A ladder of bounds on the lowest ¹A′, ³A′ and ³A″ levels of HeH₃³⁺ (butterfly, R = 1.5 bohr)

Two electrons move in the continuum around fixed nuclei: two equilateral triangles of side R share the edge H(1)–H(2) and have their tips at He and H(3), with a dihedral angle of 120°, where R = 1.5. In atomic units Ĥ = h₁ + h₂ + 1/r₁₂, with h = −∇²/2 − 1/r_H(1) − 1/r_H(2) − 2/r_He − 1/r_H(3). Energies omit the nuclear repulsion, 3·1/1.5 + 2·2/1.5 + 2/2.25 ≈ 5.556. The point group is Cs, with H(1) at (0.45, 0, 0.75), H(2) at (0.45, 0, −0.75), He at (−0.68, −0.65, 0) and H(3) at (0.45, 1.30, 0). In each of the sectors ¹A′ (totally symmetric), ³A′ and ³A″ (transforming like z), the levels are E₀ ≤ E₁ ≤ …, with each multiplet counted once. Enclose E₀.

Bounds are rounded outwards (lower ones and ρ down, upper ones up). Percentage gaps come from the printed numbers.

The simplest bound unites the centres. With the hydrogen-like g_A = −∇²/2 − 5/r_A, h = (1/5)g_H(1) + (1/5)g_H(2) + (2/5)g_He + (1/5)g_H(3), so dropping the repulsion and filling each g's shells gives at least −25 for singlets (1s²) and −15.625 for triplets (1s 2s). The states of h below −1 are counted by the eigenvalues above 1 of its Birman–Schwinger kernel. Expanding that in 1540 Sturmians, with a bound on the rest, shows that eigenvalue number 14 is at most 0.941, so there are only 13: 9×a′ + 4×a″. Gaussian orbitals |i⟩ approximate those, and 4×a′ + a″ more allow for correlation. Bounds on their residuals prove h ≥ Σ eᵢ|i⟩⟨i| − 1(1 − P), where P projects on all 18. These are the main ones used below, with their radius about the centre of charge, their mean inverse distance from each kind of centre (which shows where they sit) and their e:

orbital | √⟨r²⟩ | ⟨1/r_H(1)⟩ | ⟨1/r_He⟩ | ⟨1/r_H(3)⟩ | e
1a′ | 1.10 | 0.82 | 1.76 | 0.54 | −3.924
2a′ | 1.36 | 0.89 | 1.00 | 0.91 | −2.875
1a″ | 1.53 | 0.95 | 0.66 | 0.57 | −2.310
3a′ | 1.69 | 0.70 | 0.63 | 0.78 | −2.119
4a′ | 2.2 | 0.58 | 0.61 | 0.67 | −1.667
5a′ | 2.4 | 0.48 | 0.64 | 0.49 | −1.557
2a″ | 2.3 | 0.53 | 0.57 | 0.46 | −1.388
3a″ | 2.6 | 0.48 | 0.43 | 0.44 | −1.244

¹A′ has 13·14/2 (a′⊗a′) + 5·6/2 (a″⊗a″) = 106 configurations. ³A′ has 13·12/2 (a′⊗a′) + 5·4/2 (a″⊗a″) = 88 configurations. ³A″ has 13·5 (a′⊗a″) = 65 configurations. Without repulsion a configuration has its bare energy, the sum of its e. A state with an electron outside P is only known to lie above −3.924 − 1 = −4.924, a ceiling on every bound from these orbitals. Bazley's projection restores part of the repulsion: by Cauchy–Schwarz, 1/r₁₂ is at least the operator that is (Q r₁₂ Q)⁻¹ on a set Q of configurations and 0 elsewhere, so that replacement lowers every level.

Alone in Q, a configuration is lifted by 1/⟨r₁₂⟩, which is less than its true ⟨1/r₁₂⟩, while the others stay at their bare energies. The lowest few are:

sector | configuration | bare | ⟨r₁₂⟩ | bare + 1/⟨r₁₂⟩ | ⟨1/r₁₂⟩
¹A′ | (1a′)² | −3.924 − 3.924 = −7.848 | 1.200 | −7.01 | 1.13
¹A′ | 1a′ 2a′ | −3.924 − 2.875 = −6.799 | 1.461 | −6.11 | 0.972
¹A′ | 1a′ 3a′ | −3.924 − 2.119 = −6.043 | 1.826 | −5.50 | 0.708
¹A′ | (2a′)² | −2.875 − 2.875 = −5.750 | 1.714 | −5.17 | 0.789
³A′ | 1a′ 2a′ | −3.924 − 2.875 = −6.799 | 1.916 | −6.28 | 0.594
³A′ | 1a′ 3a′ | −3.924 − 2.119 = −6.043 | 2.028 | −5.55 | 0.571
³A′ | 1a′ 4a′ | −3.924 − 1.667 = −5.591 | 2.302 | −5.16 | 0.526
³A′ | 1a′ 5a′ | −3.924 − 1.557 = −5.481 | 2.366 | −5.06 | 0.490
³A″ | 1a′ 1a″ | −3.924 − 2.310 = −6.234 | 1.905 | −5.71 | 0.603
³A″ | 1a′ 2a″ | −3.924 − 1.388 = −5.312 | 2.330 | −4.88 | 0.511
³A″ | 2a′ 1a″ | −2.875 − 2.310 = −5.185 | 2.008 | −4.69 | 0.572
³A″ | 1a′ 3a″ | −3.924 − 1.244 = −5.168 | 2.677 | −4.79 | 0.434

With Q made of all configurations of the lowest orbitals (21 s in all), each sector's first two levels are bounded as follows:

orbitals | size of Q in ¹A′ | E₀ ≥ | E₁ ≥ | size of Q in ³A′ | E₀ ≥ | E₁ ≥ | size of Q in ³A″ | E₀ ≥ | E₁ ≥
1 | 1 | −7.015 | −6.799 | 0 | −6.799 | −6.043 | 0 | −6.234 | −5.312
2 | 3 | −6.994 | −6.058 | 1 | −6.278 | −6.043 | 0 | −6.234 | −5.312
3 | 4 | −6.988 | −6.056 | 1 | −6.278 | −6.043 | 2 | −5.710 | −5.312
4 | 7 | −6.984 | −6.054 | 3 | −6.276 | −5.591 | 3 | −5.710 | −5.312
6 | 16 | −6.964 | −6.032 | 10 | −6.261 | −5.540 | 5 | −5.702 | −5.312
9 | 27 | −6.962 | −6.026 | 18 | −6.258 | −5.535 | 18 | −5.695 | −5.042
13 | 55 | −6.957 | −6.016 | 42 | −6.254 | −5.526 | 36 | −5.687 | ceiling
15 | 76 | −6.931 | −5.999 | 61 | −6.245 | −5.522 | 44 | −5.681 | ceiling
18 | 106 | −6.921 | −5.985 | 88 | −6.241 | −5.511 | 65 | −5.677 | ceiling

For a normalized ψ of K symmetrized correlated Gaussians, λ = ⟨Ĥ⟩ is an upper bound and r = (Ĥ − λ)ψ is the residual. If λ < ρ ≤ E₁, then (Ĥ − E₀)(Ĥ − ρ) ≥ 0, which gives Temple's E₀ ≥ λ − ‖r‖²/(ρ − λ). Even with half its kinetic energy, h is certified to stay above −6.3. So with T the electrons' kinetic energy and any s > 0, Ĥ + c ≥ (T + s)/2 for c = 12.6 + s/2. Dividing the product by Ĥ + c discounts the residual's short wavelengths, and gives the weighted bound E₀ ≥ λ − μ(ρ + c)/(ρ − λ) for a certified μ ≥ 2⟨r|(T + s)⁻¹|r⟩. Both norms are rounded up far enough to cover the rounding of λ.

¹A′ has ρ = −5.985, s = 2 and c = 13.6:

K | λ | ‖r‖² | μ | Temple's bound | weighted bound | seconds
4 | −6.799 | 4.49 | 0.124 | −12.32 | −7.960 | 0.3
8 | −6.837 | 2.88 | 0.0573 | −10.22 | −7.350 | 0.8
16 | −6.859 | 2.18 | 0.0145 | −9.36 | −6.986 | 1.7
32 | −6.8648 | 1.05 | 0.00286 | −8.06 | −6.8896 | 3.4
64 | −6.86585 | 0.437 | 0.000401 | −7.362 | −6.86932 | 9.1
128 | −6.865983 | 0.188 | 5.46×10⁻⁵ | −7.080 | −6.866455 | 28
256 | −6.8660012 | 0.0613 | 6.92×10⁻⁶ | −6.9356 | −6.8660611 | 110

In the last row ρ − λ = 0.8810012, so the weighted bound subtracts 6.92×10⁻⁶·7.615/0.8810012 ≤ 0.0000599.

³A′ has ρ = −5.511, s = 2 and c = 13.6:

K | λ | ‖r‖² | μ | Temple's bound | weighted bound | seconds
4 | −6.146 | 4.11 | 0.123 | −12.62 | −7.713 | 0.2
8 | −6.197 | 2.85 | 0.0521 | −10.36 | −6.812 | 0.6
16 | −6.218 | 2.32 | 0.0158 | −9.50 | −6.399 | 1.2
32 | −6.2243 | 0.867 | 0.00304 | −7.44 | −6.2588 | 2.9
64 | −6.22539 | 0.481 | 0.000440 | −6.899 | −6.23038 | 8.0
128 | −6.225542 | 0.216 | 5.79×10⁻⁵ | −6.528 | −6.226198 | 26
256 | −6.2255609 | 0.0784 | 8.59×10⁻⁶ | −6.336 | −6.2256582 | 100

In the last row ρ − λ = 0.7145609, so the weighted bound subtracts 8.59×10⁻⁶·8.089/0.7145609 ≤ 0.0000973.

³A″ has ρ = −4.924, s = 2 and c = 13.6:

K | λ | ‖r‖² | μ | Temple's bound | weighted bound | seconds
4 | −5.595 | 3.30 | 0.102 | −10.52 | −6.914 | 0.3
8 | −5.632 | 2.62 | 0.0432 | −9.34 | −6.162 | 0.6
16 | −5.648 | 1.62 | 0.0124 | −7.89 | −5.797 | 1.3
32 | −5.6532 | 0.663 | 0.00238 | −6.563 | −5.6816 | 3.3
64 | −5.65408 | 0.325 | 0.000458 | −6.100 | −5.65953 | 7.6
128 | −5.654242 | 0.160 | 6.62×10⁻⁵ | −5.874 | −5.655029 | 27
256 | −5.654264 | 0.0696 | 1.30×10⁻⁵ | −5.7496 | −5.654419 | 100

In the last row ρ − λ = 0.730264, so the weighted bound subtracts 1.30×10⁻⁵·8.676/0.730264 ≤ 0.000155.

Here are the lower bounds together. In brackets is each one's gap to the best upper bound, relative to the ionization energy (the ion's ground energy, from a separate trial function, less this level's upper bound: −3.924 + 6.866 = 2.942 for ¹A′, −3.924 + 6.225 = 2.301 for ³A′, −3.924 + 5.654 = 1.730 for ³A″).

method | ¹A′ | ³A′ | ³A″
united centres | −25 (616%) | −15.625 (408%) | −15.625 (576%)
bare | −7.848 (33%) | −6.799 (25%) | −6.234 (34%)
Bazley, one configuration | −7.015 (5.1%) | −6.278 (2.3%) | −5.710 (3.2%)
Bazley, 18 orbitals | −6.921 (1.9%) | −6.241 (0.67%) | −5.677 (1.3%)
Temple | −6.9356 (2.4%) | −6.336 (4.8%) | −5.7496 (5.5%)
weighted | −6.8660611 (0.0020%) | −6.2256582 (0.0042%) | −5.654419 (0.0090%)
E₀ ∈ | [−6.8660611, −6.8660012] | [−6.2256582, −6.2255609] | [−5.654419, −5.654264]

³A′ − ¹A′ is in [0.6403430, 0.6405002], and the first row whose bound on ³A′ proves that order is "bare". ³A″ − ¹A′ is in [1.2115822, 1.2117971], and the first row whose bound on ³A″ proves that order is "bare". Adding at least 5.555 for the centres puts ¹A′ above −1.312, at least 1.535 above separated ground-state He + H⁺ + H⁺ + H⁺ (at most −(2 − 5/16)² ≤ −2.847, by a screened 1s² trial function). Adding at least 5.555 for the centres puts ³A′ above −0.671, at least 1.829 above separated ground-state He⁺ + H + H⁺ + H⁺ (−2 − 1/2 = −2.5). The lowest triplet is ³A′, as the same methods give ³A″ ≥ −5.654419. The last trial functions have these means, which are not bounds (Σ runs over the electrons, and equivalent centres are averaged):

state | kinetic energy | r₁₂ | 1/r₁₂ | Σ1/r_H(1) | Σ1/r_He | Σ1/r_H(3)
¹A′ | 2.816 | 1.50 | 0.856 | 1.715 | 2.958 | 1.193
³A′ | 3.363 | 2.05 | 0.551 | 1.653 | 2.671 | 1.492
³A″ | 2.981 | 2.06 | 0.554 | 1.715 | 2.330 | 1.099